A one-dimensional cluster ABC with contact forces

The real line holds one particle A of mass 1, one particle B of mass 2 and a fixed centre C. H = Σpᵢ²/2mᵢ + Σgᵢⱼδ(xᵢ − xⱼ) over three pairs (ħ = 1), where g(AB) = −1, g(AC) = 0 and g(BC) = −2. Is ABC stable, and where is the bottom E of its spectrum?

Decimal bounds, including those on the margin of stability, are rounded outwards (lower ones down, upper ones up). Percentages come from the printed bounds.

A pair of reduced mass μ has the cusp exp(−κ|x|), with κ = −μg: κ(AB) = 1 × 2/3 = 2/3, κ(AC) = 0 × 1 = 0 and κ(BC) = 2 × 2 = 4. So AB is bound at −½ × 2/3 × 1 = −1/3 and BC is bound at −½ × 4 × 2 = −4.

Share each particle's kinetic energy equally among its attractive pairs (one for A, two for B), which then have reduced masses μ(AB) = 4/5 and μ(BC) = 4. That gives E ≥ −Σμg²/2 = −42/5 = −8.4000.

Barta: E is at least the least Hψ/ψ of any positive ψ. The product ψ of the three cusps cancels every δ, and decays in each gap at the rate a = Σκ of the pairs spanning it. With vᵢ = −∂ᵢ ln ψ/mᵢ, the three orderings up to reflection have
ordering | a | v | Hψ/ψ = −Σ½mv² | probability
ABC | 2/3, 4 | −2/3, −5/3, 0 | −2/9 − 25/9 = −3 | 1/2
ACB | 2/3, 14/3 | −2/3, 0, 7/3 | −2/9 − 49/9 = −17/3 | 3/7
BAC | 14/3, 4 | −7/3, 2/3, 0 | −49/9 − 2/9 = −17/3 | 1/14
The least value, in ACB and BAC, proves E ≥ −17/3 ≥ −5.6667. The probabilities go as 1/Πa, and averaging gives E ≤ −13/3 ≤ −4.3333.

The v need not be a gradient. Squaring ∂ᵢ + mᵢvᵢ proves E ≥ −max Σ½mv² whenever the separation speeds of two neighbours, before and after their exchange, add up to at least −2g: 2 for AB, 0 for AC and 4 for BC. The centre C keeps v = 0. The optimum rounds to this, with v reversed and negated in mirror images.
ordering | v | Σ½mv²
ABC | −1.15, −1.95, 0 | 4.46375
ACB | −0.76, 0, 2.05 | 4.4913
BAC | −2.04, 0.76, 0 | 4.4504
In ACB, for instance, AC has 0.76 − 0.76 = 0 with CAB and CB has 2.05 + 1.95 = 4 with ABC. Hence E ≥ −4.4913.

For an upper bound, let the rate in a gap depend freely on the two groups that it separates: a = 0.84 for A–BC, 4.4 for B–AC and 4.4 for C–AB.
ordering | probability, rounded to sum to 1 | v | Σ½mv² | contacts Σga
ABC | 0.4564 | −0.84, −1.78, 0 | 3.521 | −0.84 − 8.8 = −9.64
ACB | 0.4564 | −0.84, 0, 2.2 | 5.193 | −8.8
BAC | 0.0872 | −2.2, 0, 0 | 4.840 | −4.4
The unrounded entries give E ≤ −4.4009, and sums of 3, 8 and 24 such functions give −4.4145, −4.4300 and −4.4325 (0.58 s).

Against E ≤ −4.4325, relative gaps are 90% for shared kinetic energy, 28% for Barta and 0.98% for the unrounded v, whose bound is −4.4758 (8 ms). Uncertified, the optimum's multipliers (and the trial state) give probability 0.491 (0.479) to ACB, 0.397 (0.430) to ABC and 0.112 (0.091) to BAC, while ⟨δ⟩ is 0.91 (0.82) for AB, 0.74 (0.77) for AC and 4.02 (4.02) for BC.

Thresholds are −4 for A + BC, −1/3 for C + AB and 0 for B + AC. So ABC is stable, by at least 0.4325 and at most 0.4758, against A + BC.